Bounds on the addition energy of a 12-site piece of the triangular lattice in the Hubbard model

The sites, with one orbital each, lie on a triangular grid:

             1
   2   3   4   5   6
 7   8           9  10  11
                      12

The 17 nearest-neighbour bonds are 2–3–4–5–6, 7–8, 9–10–11–12, 1–4, 1–5, 2–7, 2–8, 3–8, 5–9, 6–9, 6–10 and 10–12. The Hamiltonian is H = −t Σ hᵢⱼ + U Σ nᵢ↑nᵢ↓, where hᵢⱼ = Σσ (c†ᵢσ cⱼσ + h.c.) hops along a bond. Here t = 1 and U = 2, so energies are in units of t.

E(N) is the lowest energy of this finite lattice model with N electrons and any spin. We bound Δ = E(12) + E(10) − 2E(11).

Bounds are rounded outwards (lower ones down, upper ones up). Differences and percentages come from the printed numbers.

The one-electron levels are −3.0415, −2.6433, −2, −1.0786, −0.1227, 1 (five times), 1.8153 and 2.0708, so 11 free electrons leave an open shell, with one in the five orbitals at 1.

energy | N = 10 | N = 11 | N = 12 | second difference
free electrons | −17.7722 | −16.7722 | −15.7722 | 0.0000
least interaction energy | 0 | 0 | 0 | 0
best determinant found (upper bounds) | −13.443 | −11.849 | −10.168 | 0.087
Lanczos vector (upper bounds) | −14.065 | −12.447 | −10.731 | 0.098

The Lanczos vectors have spins 0, 1/2 and 0. To prove Δ > 0, lower bounds on E(10) and E(12) must add up to more than 2×(−12.447) = −24.894. For each N we minimize ⟨H⟩ over moments for which ⟨A†B⟩ is a positive semidefinite matrix and ⟨A†(Σnᵢ − N)⟩ = 0, averaging over the eight permutations of the sites that preserve H, and verify the dual solution in interval arithmetic. For N = 11 every multiplet has a member with total Sᶻ = ½, so that is fixed too. Rung 0 draws A and B from 1, cᵢσ, nᵢ, nᵢ↑nᵢ↓, cᵢ↑cᵢ↓ and the spins Sᵢ, and each later rung adds a family, all together with adjoints, spin-rotated images and i ↔ j.

rung | added | most moments | seconds | E(10) ≥ | E(11) ≥ | E(12) ≥ | Δ ≥ | Δ ≤
0 | – | 525 | 0.7 | −17.635 | −16.635 | −15.604 | −8.345 | 8.474
1 | nᵢ↓cᵢ↑ on the 12 sites | 753 | 1.1 | −14.591 | −13.395 | −12.205 | −1.902 | 1.994
2 | Sᶻᵢcⱼ↑ + S⁻ᵢcⱼ↓ on the 17 bonds | 1840 | 8.5 | −14.193 | −12.668 | −11.094 | −0.393 | 0.540
3 | Sᶻᵢcₖ↑ + S⁻ᵢcₖ↓ on the 14 pairs i, k two bonds apart | 3279 | 32 | −14.148 | −12.619 | −11.034 | −0.288 | 0.442

No rung decides the sign of Δ, which the trial states put at 0.098. The last brackets on the three energies are 0.083, 0.172 and 0.303 wide, which makes that on Δ 0.730 wide, or 745% of the trial states' |Δ|.

Rung 2 gives these bounds when it is told less about the sector.

rung 2 with | E(10) ≥ | E(11) ≥ | E(12) ≥ | Δ ≥ | Δ ≤
no condition on Sᶻ | −14.193 | −12.700 | −11.094 | −0.393 | 0.604
only ⟨Σnᵢ⟩ = N | −14.193 | −12.700 | −11.094 | −0.393 | 0.604

These are some of the last rung's uncertified moments, with the symmetry-averaged trial states' in brackets.

moment | N = 10 | N = 11 | N = 12
⟨n₁⟩ | 0.921 (0.922) | 0.958 (0.940) | 1.019 (0.951)
⟨n₂⟩ | 0.689 (0.685) | 0.913 (1.114) | 1.013 (1.115)
⟨n₃⟩ | 1.110 (1.129) | 1.126 (1.163) | 1.152 (1.165)
⟨n₄⟩ | 0.934 (0.929) | 0.969 (0.951) | 1.005 (0.955)
⟨n₅⟩ | 0.828 (0.825) | 0.885 (0.839) | 0.957 (0.865)
⟨n₆⟩ | 0.746 (0.749) | 0.815 (0.751) | 0.942 (1.173)
⟨n₇⟩ | 0.997 (1.001) | 1.038 (1.042) | 1.080 (1.045)
Σ⟨nᵢ↑nᵢ↓⟩ | 1.449 (1.526) | 1.671 (1.823) | 1.966 (2.162)

Around other electron numbers, rung 2 gives:

N | E(N) ≥ | E(N) ≤ | Δ ≥ | trial Δ | Δ ≤
7 | −14.846 | −14.778 | – | – | –
8 | −15.338 | −15.266 | 0.674 | 0.823 | 0.967
9 | −15.012 | −14.931 | 0.331 | 0.531 | 0.693
10 | −14.193 | −14.065 | 0.450 | 0.752 | 1.008
11 | −12.668 | −12.447 | −0.393 | 0.098 | 0.540
12 | −11.094 | −10.731 | −0.553 | 0.020 | 0.746
13 | −9.347 | −8.995 | −0.519 | 0.186 | 0.890
14 | −7.415 | −7.073 | −0.457 | 0.156 | 0.840
15 | −5.256 | −4.995 | – | – | –